Weighted cluster bounds for the Hubbard model on a chain with four-rings and four sites per cell at n = 1

Spin-½ electrons move on an infinite one-dimensional lattice with sites A, B, C and D in each cell. Each cell's bonds, with the far end's cell offset in brackets, are of three types:
  α: A–D, B–C
  β: C–D
  γ: C–D(1), D–C(1)
Coordination numbers are 1 for A and B, and 4 for C and D.

  H = −Σ_bonds t T_ij + Σ_sites (U/2) q_i²,

with T_ij = Σ_σ (c†_iσ c_jσ + h.c.) and q_i = n_i − 1. Here t = 1 and U = 5. There is n = 1 electron per site, and e is the ground-state energy per site. How well do clusters of 2 to 8 sites, and stars, bound e from below?

Bounds are rounded outwards (lower ones down, upper ones up), and levels are rounded down unless marked “about”; a tiny safety margin can shift even round values. Unless stated otherwise, gaps and percentages come from the printed numbers.

Single bonds. Sharing each site's terms equally among its bonds writes H as a sum of two-site operators h.
  α, 2 per cell (1 = A, 2 = D): h = −T_12 + 2.5 q_1² + 0.625 q_2². With N = 0 to 4 electrons the lowest levels are 3.125, 1.5625 − 0.0625√481 ≥ 0.1917, 1.5625 − 0.0625√1649 ≥ −0.9755, 1.5625 − 0.0625√481 ≥ 0.1917 and 3.125.
  β, 1 per cell (1 = C, 2 = D): h = −T_12 + 0.625(q_1² + q_2²). The levels are 1.25, −0.375, 0.625 − 0.125√281 ≥ −1.4704, −0.375 and 1.25.
  γ, 2 per cell (1 = C, 2 = D): the same h as β.
The minima add, so e ≥ [2 × (−0.9755) − 1.4704 + 2 × (−1.4704)]/4 ≥ −1.5906.

Stars. Give each site its own terms and half of each of its bonds. Its neighbours then enter through a single orbital 2, with hopping ½√(Σt²).
  A and B: Σt² = 1², so h = −0.5 T_12 + 2.5 q_1², with lowest levels 2.5, 1.25 − 0.25√29 ≥ −0.0963, 1.25 − 0.25√41 ≥ −0.3508, 1.25 − 0.25√29 ≥ −0.0963 and 2.5 for N = 0 to 4.
  C and D: Σt² = 4 × 1², so h = −T_12 + 2.5 q_1², with lowest levels 2.5, 1.25 − 0.25√41 ≥ −0.3508, 1.25 − 0.25√89 ≥ −1.1085, 1.25 − 0.25√41 ≥ −0.3508 and 2.5 for N = 0 to 4.
So e ≥ [2 × (−0.3508) + 2 × (−1.1085)]/4 ≥ −0.7297.

Upper bounds come from trial states. Uncorrelated sites, filled at random so as to minimize just the on-site terms, have energy 0. A Hartree–Fock state (local spins up to 0.46, hardly any net spin) gives e ≤ −0.4478. Matrix-product states of bond dimension 16, 40 and 100 give e ≤ −0.5112, −0.5257 and −0.5304. A gap is the distance from a lower bound to −0.5304, relative to the energy 0.5304 gained over the uncorrelated sites.

Anderson's clusters. Averaging a ground state over the lattice's symmetries keeps its energy and gives equivalent terms equal means. The equivalent sites are A ~ B and C ~ D. So if a cluster operator h has the same total coefficient, for each type of term, as one cell of H, then 4e = ⟨h⟩, which is at least the lowest level λ of h over all sectors of particle number and Sᶻ. Particle–hole symmetry makes a chemical potential unnecessary. A cluster's means refer to the lowest state of h, or to a mixture if there are several. Several clusters (I, II, …) may share h, and then their λ add. In equal sharing, each of them counts once for every symmetric copy that it has per cell. The table gives the lower bound on e when each total is shared equally, and when the shares are optimized. Sites are named by position, so B1 is site B of cell 1.
row | sites | shape | bonds | largest sector | equal weights | optimized | gap | seconds
(a) | A0 C0 D0; A0 D0 C1 | path; path | 1α 1β; 1α 1γ | 9 | −1.1345 | −1.1256 | 112% | <0.1
(b) | A0 C0 D0 C1 | star | 1α 1β 1γ | 36 | −0.9132 | −0.7995 | 51% | <0.1
(c) | A0 C0 D0 C1 D1 | 4-ring, one dangling site | 1α 2β 2γ | 100 | −0.8855 | −0.7586 | 43% | 0.2
(d) | C0 A1 C1 D1 C2 | star | 1α 1β 2γ | 100 | −0.7680 | −0.6104 | 15% | <0.1
(e) | A0 B0 C0 D0 C1 D1 | 4-ring, two dangling sites | 2α 2β 2γ | 400 | −0.7844 | −0.7494 | 41% | 0.2
(f) | C0 A1 B1 C1 D1 C2 | tree | 2α 1β 2γ | 400 | −0.7923 | −0.6104 | 15% | 0.6
(g) | C0 D0 A1 C1 D1 C2 D2 | two 4-rings, one dangling site | 1α 3β 4γ | 1225 | −0.8129 | −0.6045 | 14% | 1
(h) | A0 D0 A1 B1 C1 D1 D2 | tree | 3α 1β 2γ | 1225 | −0.7801 | −0.6104 | 15% | 4
(i) | C0 D0 A1 B1 C1 D1 C2 D2 | two 4-rings, two dangling sites | 2α 3β 4γ | 4900 | −0.7291 | −0.5896 | 11% | 4
With equal weights (e), (f), (g) and (h) each lose to some smaller cluster. Optimized, (d) with 5 sites beats every equal-weight row. At equal size, optimized (d) beats (c) and (f) beats (e) despite having fewer bonds.

Number the sites as listed, from 1. Row (a) has bonds α 13, β 23 in I and α 12, γ 23 in II. Its optimized weights round to
  h on I = −0.67 T_13 − T_23 + 1.67 q_1² − 0.1 q_2² + 1.77 q_3².
  h on II = −1.33 T_12 − 2 T_23 + 3.33 q_1² + 3.54 q_2² − 0.21 q_3².
With 0, 1, 2, … electrons the lowest levels are about 3.34, 0.73, −1.04, −1.501, −1.04, 0.73, 3.34 on I; 6.66, 1.44, −2.09, −3.001, −2.09, 1.44, 6.66 on II. The proved minima give e ≥ [−1.5013 − 3.0010]/4 ≥ −1.1256.

Row (c) has bonds α 13, β 23 45, γ 25 34. Its optimized weights round to
  h = −2 T_13 − 0.78 T_23 − 0.22 T_45 − 0.14 T_25 − 1.86 T_34 + 5 q_1² + 0.21 q_2² + 4.6 q_3² + 0.3 q_4² − 0.11 q_5².
The levels are about 10.00, 2.90, −1.89, −2.84, −3.034, −3.034, −3.034, −2.84, −1.89, 2.90, 10.00. The proved minimum gives e ≥ −3.0345/4 ≥ −0.7587. A separate certificate, not shown, has less rounded coefficients, and its own minimum over all particle numbers gives −0.7586.

Row (d) has bonds α 24, β 34, γ 14 45. Its optimized weights round to
  h = −2 T_24 − T_34 − 2(T_14 + T_45)/2 + 5 q_2² + 5 q_4².
The levels are about 10.00, 2.78, −1.98, −2.442, −2.442, −2.442, −2.442, −2.442, −1.98, 2.78, 10.00. The proved minimum gives e ≥ −2.4416/4 = −0.6104.

Row (i) has bonds α 36 45, β 12 56 78, γ 16 25 58 67. In its certificate, h is the sum over rows of the coefficient times the average of the operators.
operators | equal share | mean at equal shares (uncertified) | optimized coefficient, rounded
T_ij on β bonds, total −1:
  T_12, T_78 | 2/3 | 1.11 | −0.06
  T_56 | 1/3 | 0.22 | −0.94
q_i² on C and D, total 5:
  q_1², q_2², q_7², q_8² | 2/3 | 0.16 | 0.2
  q_5², q_6² | 1/3 | 0.26 | 4.8
The terms that leave no choice add −2(T_36 + T_45)/2 − 2(T_16 + T_25 + T_58 + T_67)/4 + 5(q_3² + q_4²)/2.
The levels are about 10.00, 5.91, 2.43, −0.03, −1.87, −2.09, −2.25, −2.315, −2.358, −2.315, −2.25, −2.09, −1.87, −0.03, 2.43, 5.91, 10.00. The proved minimum gives e ≥ −2.3583/4 ≥ −0.5896. Equal weights let ⟨T_12⟩ exceed ⟨T_56⟩ by 0.89, and the optimum brings both to about 0.62.

Reweighting (i) gains 0.1395, or 70% of its gap at equal weights. By the unrounded bounds of separate runs, reweighting only T_ij gives 27% of that gain and only q_i² gives 12%.

The gap 0.0592 of (i) splits among the terms of H by the difference of their uncertified means:
term | coefficient per site | mean in the bound | in the best trial state | part of the gap
T_ij on α bonds | −0.5 | 0.9077 | 1.0714 | −0.082
T_ij on β bonds | −0.25 | 0.6189 | 0.4998 | 0.030
T_ij on γ bonds | −0.5 | 0.7926 | 0.5229 | 0.135
q_i² on A and B | 1.25 | 0.0969 | 0.1073 | 0.013
q_i² on C and D | 1.25 | 0.2353 | 0.2060 | −0.037

Result: −0.5896 ≤ e ≤ −0.5304, a gap of 11%. The lower bound comes from row (i), as worked above. The best mean-field energy found, −0.4478, is too high by 0.0826 to 0.1418.